A one-dimensional cluster A₂BC with contact forces

The real line holds two bosons A of mass 1, one particle B of mass 9 and a fixed centre C. H = Σpᵢ²/2mᵢ + Σgᵢⱼδ(xᵢ − xⱼ) over six pairs (ħ = 1), where g(AA) = −3, g(AB) = −4, g(AC) = 1 and g(BC) = −2. Is A₂BC stable, and where is the bottom E of its spectrum?

Decimal bounds, including those on the margin of stability, are rounded outwards (lower ones down, upper ones up). Percentages come from the printed bounds.

A pair of reduced mass μ has the cusp exp(−κ|x|), with κ = −μg: κ(AA) = 3 × 1/2 = 3/2, κ(AB) = 4 × 9/10 = 18/5, κ(AC) = −1 × 1 = −1 and κ(BC) = 2 × 9 = 18. So A₂ is bound at −½ × 3/2 × 3 = −9/4, AB is bound at −½ × 18/5 × 4 = −36/5 and BC is bound at −½ × 18 × 2 = −18.

Share each particle's kinetic energy equally among its attractive pairs (two for A, three for B), which then have reduced masses μ(AA) = 1, μ(AB) = 54/29 and μ(BC) = 27. Dropping the AC repulsion leaves E ≥ −Σμg²/2 = −5121/58 ≥ −88.2932.

Barta: E is at least the least Hψ/ψ of any positive ψ. The product ψ of the six cusps cancels every δ, and decays in each gap at the rate a = Σκ of the pairs spanning it. With vᵢ = −∂ᵢ ln ψ/mᵢ, the six orderings up to reflection have
ordering | a | v | Hψ/ψ = −Σ½mv² | probability
AABC | 41/10, 26/5, 16 | −41/10, −11/10, −6/5, 0 | −1681/200 − 121/200 − 162/25 = −1549/100 | 0.3360
AACB | 41/10, 26/5, 126/5 | −41/10, −11/10, 0, 14/5 | −1681/200 − 121/200 − 882/25 = −4429/100 | 0.2133
ABAC | 41/10, 221/10, 16 | −41/10, −2, 61/10, 0 | −1681/200 − 18 − 3721/200 = −4501/100 | 0.0791
ABCA | 41/10, 221/10, 41/10 | −41/10, −2, 0, 41/10 | −1681/200 − 18 − 1681/200 = −3481/100 | 0.3085
ACAB | 41/10, 221/10, 126/5 | −41/10, 0, −31/10, 14/5 | −1681/200 − 961/200 − 882/25 = −4849/100 | 0.0502
BAAC | 126/5, 221/10, 16 | −14/5, 31/10, 61/10, 0 | −882/25 − 961/200 − 3721/200 = −5869/100 | 0.0129
The least value, in BAAC, proves E ≥ −5869/100 = −58.6900. The probabilities go as 1/Πa, and averaging with their unrounded values gives E ≤ −567611/17660 ≤ −32.1410.

The v need not be a gradient. Squaring ∂ᵢ + mᵢvᵢ proves E ≥ −max Σ½mv² whenever the separation speeds of two neighbours, before and after their exchange, add up to at least −2g: 6 for AA, 8 for AB, −2 for AC and 4 for BC. The centre C keeps v = 0. The optimum rounds to this, with v reversed and negated in mirror images.
ordering | v | Σ½mv²
AABC | −5.9, −2.9, −1.67, 0 | 34.16005
AACB | −4.26, −1.26, 0, 2.33 | 34.29765
ABAC | −4.85, −1.27, 5.5, 0 | 34.1443
ABCA | −4.5, −2, 0, 3.5 | 34.25
ACAB | −3.57, 0, −3.26, 2.24 | 34.26545
BAAC | −1.85, 2.57, 5.57, 0 | 34.21615
In ABCA, for instance, AB has 2.5 + 5.5 = 8 with BACA, BC has 2 + 2 = 4 with ACBA and CA has 3.5 − 5.5 = −2 with ABAC. Hence E ≥ −34.29765.

For an upper bound, let the rate in a gap depend freely on the two groups that it separates: a = 4.4 for A–ABC, 23.6 for B–A₂C, 17.7 for C–A₂B, 6.4 for A₂–BC and 21.8 for AB–AC.
ordering | probability | v | Σ½mv² | contacts Σga
AABC | 0.2858 | −4.4, −2, −113/90, 0 | 18.77 | −13.2 − 25.6 − 35.4 = −74.2
AACB | 0.2143 | −4.4, −2, 0, 118/45 | 42.62 | −13.2 + 6.4 − 47.2 = −54
ABAC | 0.0839 | −4.4, −29/15, 4.1, 0 | 34.91 | −17.6 − 87.2 + 17.7 = −87.1
ABCA | 0.3375 | −4.4, −29/15, 0, 4.4 | 36.18 | −17.6 − 43.6 + 4.4 = −56.8
ACAB | 0.0629 | −4.4, 0, −1.8, 118/45 | 42.24 | 4.4 + 21.8 − 94.4 = −68.2
BAAC | 0.0156 | −118/45, 1.8, 4.1, 0 | 40.97 | −94.4 − 65.4 + 17.7 = −142.1
The unrounded entries give E ≤ −32.8293, and sums of 3, 8 and 24 such functions, with identical particles told apart and then symmetrized, give −33.0425, −33.2789 and −33.4115 (1.2 s).

Against E ≤ −33.4115, relative gaps are 164% for shared kinetic energy, 76% for Barta and 2.5% for the unrounded v, whose bound is −34.2311 (10 ms). Dropping the AC repulsion lowers that to −40.766. Uncertified, the optimum's multipliers (and the trial state) give probability 0.343 (0.361) to ABCA, 0.205 (0.245) to AABC and 0.234 (0.230) to AACB, the trial state's three likeliest orderings, while ⟨δ⟩ is 2.66 (2.56) for AA, 3.88 (3.71) for AB, 2.76 (3.04) for AC and 17.49 (17.63) for BC.

The same bound on the fragments gives thresholds of at least −23.0361 for A + ABC, at least −21.5542 for C + A₂B, −81/4 for A₂ + BC, −36/5 for AB + AC and at least −2.2501 for B + A₂C. So A₂BC is stable, by at least 10.3754, or about 31% of |E|.